Three lower bounds compared for a Coulomb potential with a 1/r⁴ core in three dimensions

(a) A particle in three dimensions has H = −∇² + V with V = 1/r⁴ − 4/r (ħ²/2m = 1). E₀ is its lowest energy. Bound E₀ by a solvable potential, by a factorization and by Temple's inequality.
(b) E₀ is its lowest energy with angular momentum ℓ = 1. The rest is as in (a).

Bounds are rounded outwards (lower ones down, upper ones up), and energy variances are rounded up. Gaps, percentages and ratios of misses come from the rounded numbers as printed.

(a) The ground state has no node, so work among radial states. Here ∇²ψ = ψ″ + 2ψ′/r, with weight r².

The Kratzer potential V₀ = 2/r² − 5/r has levels eₙ = −25/(4(n + 2)²). Since
  r⁴(V − V₀ + 1/12) = r⁴/12 + r³ − 2r² + 1 = (r − 6/5)²(r²/12 + 6r/5 + 211/325) + (36/325)(r − 23/30)² ≥ 0
min–max gives E₀ ≥ −25/16 − 1/12 = −79/48.

For real W(r), integrating ‖ψ′ + Wψ‖² by parts gives H = A†A + U, with A = d/dr + W and U = V + div W − W², where div W = W′ + 2W/r (it is enough to treat ψ that vanish near r = 0). As A†A ≥ 0, E₀ ≥ inf U, and a number lies under U if the difference can be written with no negative term. With W = b + a/r², U = −b² + (2b − 4)/r − 2ab/r² + (1 − a²)/r⁴, and inf U is largest near a = −1.00 and b = 0.923. For W = 1 − 1/r²,
  div W = 2/r and W² = 1 − 2/r² + 1/r⁴
  U = −1 − 2/r + 2/r²
  r²(U + 3/2) = r²/2 − 2r + 2 = (1/2)(r − 2)² ≥ 0
so E₀ ≥ −3/2 = −1.5.

Let E₁ be the bottom of the rest of the spectrum in this sector. The Kratzer potential V₀ = 10/(9r²) − 40/(9r) has levels eₙ = −400/(9(3n + 5)²). Since
  r⁴(V − V₀ + 2/81) = 2r⁴/81 + 4r³/9 − 10r²/9 + 1 = (r − 3/2)²(2r²/81 + 14r/27 + 7/18) + 1/8 ≥ 0
min–max gives E₁ ≥ −25/36 − 2/81 = −233/324 > −3/4. If E₁ ≥ ρ, then (H − E₀)(H − ρ) ≥ 0, so a state of mean energy η < ρ and variance σ² gives Temple's bounds η − σ²/(ρ − η) ≤ E₀ ≤ η.

For ψ = φ = r³ e^(−3r/2), (H + 9/4)ψ = (8/r − 12/r² + 1/r⁴)φ. Averaging over the normalized φ², ⟨rⁿ⁺¹⟩/⟨rⁿ⟩ = (n + 9)/3, so ⟨1/r⁸⟩ = 729/4480, ⟨1/r⁶⟩ = 81/2240, ⟨1/r⁵⟩ = 81/2240, ⟨1/r⁴⟩ = 27/560, ⟨1/r³⟩ = 9/112, ⟨1/r²⟩ = 9/56 and ⟨1/r⟩ = 3/8. Then
  (ψ, (H + 9/4)ψ) = ⟨8/r − 12/r² + 1/r⁴⟩ = 3 − 27/14 + 27/560 = 627/560
  ‖(H + 9/4)ψ‖² = ⟨64/r² − 192/r³ + 144/r⁴ + 16/r⁵ − 24/r⁶ + 1/r⁸⟩ = 72/7 − 108/7 + 243/35 + 81/140 − 243/280 + 729/4480 = 1071/640
so η = −9/4 + 627/560 = −633/560 and σ² = 1071/640 − (627/560)² < 0.42. Thus E₀ ≥ −633/560 − 0.42/(−3/4 + 633/560) > −2.24.

So −1.50 ≤ E₀ ≤ −1.13, a gap of 27% of the binding energy. Numerically (uncertified) E₀ ≈ −1.355. On the same scale the lower bounds −1.65, −1.50 and −2.24 miss it by 22%, 11% and 65%, and the upper by 17%. Here the factorization comes 0.295/0.145 ≈ 2.0 times closer than the solvable potential.

(b) Writing ψ = rYf(r), with Y a spherical harmonic, makes f a radial function in 5 dimensions, with ∇²f = f″ + 4f′/r and weight r⁴.

The Kratzer potential V₀ = 13/(16r²) − 135/(32r) has levels eₙ = −18225/(256(4n + 9)²). Since
  r⁴(V − V₀ + 1/25) = r⁴/25 + 7r³/32 − 13r²/16 + 1 = r(r − 5/3)²(r/25 + 169/480) + (1/4)(r − 2)² + 19r/864 ≥ 0
min–max gives E₀ ≥ −225/256 − 1/25 = −5881/6400.

For real W(r), integrating ‖f′ + Wf‖² by parts gives H = A†A + U, with A = d/dr + W and U = V + div W − W², where div W = W′ + 4W/r (it is enough to treat f that vanish near r = 0). With W = b + a/r², U = −b² + (4b − 4)/r − 2ab/r² + 2a/r³ + (1 − a²)/r⁴, and inf U is largest near a = −0.684 and b = 0.891. For W = 89/100 − 17/(25r²),
  div W = 89/(25r) − 34/(25r³) and W² = 7921/10000 − 1513/(1250r²) + 289/(625r⁴)
  U = −7921/10000 − 11/(25r) + 1513/(1250r²) − 34/(25r³) + 336/(625r⁴)
  r⁴(U + 1697/2000) = 141r⁴/2500 − 11r³/25 + 1513r²/1250 − 34r/25 + 336/625 = (141/2500)(r² − 550r/141 + 3)² + (1/75)(r − 3/2)² + 3r²/5875 ≥ 0
so E₀ ≥ −1697/2000 = −0.8485.

The Coulomb potential V₀ = −4/r has levels eₙ = −4/(n + 2)². Since
  r⁴(V − V₀) = 1 ≥ 0
min–max gives E₁ ≥ −4/9.

For f = φ = r² e^(−r), (H + 1)f = (4/r − 10/r² + 1/r⁴)φ. Averaging over the normalized φ², ⟨rⁿ⁺¹⟩/⟨rⁿ⟩ = (n + 9)/2, so ⟨1/r⁸⟩ = 2/315, ⟨1/r⁶⟩ = 1/315, ⟨1/r⁵⟩ = 1/210, ⟨1/r⁴⟩ = 1/105, ⟨1/r³⟩ = 1/42, ⟨1/r²⟩ = 1/14 and ⟨1/r⟩ = 1/4. Then
  (f, (H + 1)f) = ⟨4/r − 10/r² + 1/r⁴⟩ = 1 − 5/7 + 1/105 = 31/105
  ‖(H + 1)f‖² = ⟨16/r² − 80/r³ + 100/r⁴ + 8/r⁵ − 20/r⁶ + 1/r⁸⟩ = 8/7 − 40/21 + 20/21 + 4/105 − 4/63 + 2/315 = 6/35
so η = −1 + 31/105 = −74/105 and σ² = 6/35 − (31/105)² = 929/11025. Thus E₀ ≥ −74/105 − (929/11025)/(−4/9 + 74/105) = −253/246 > −1.0285.

So −0.8485 ≤ E₀ ≤ −0.7047, a gap of 17% of the binding energy. Numerically (uncertified) E₀ ≈ −0.84418. On the same scale the lower bounds −0.9190, −0.8485 and −1.0285 miss it by 8.9%, 0.51% and 22%, and the upper by 17%. Here the factorization comes 0.07482/0.00432 ≈ 17 times closer than the solvable potential.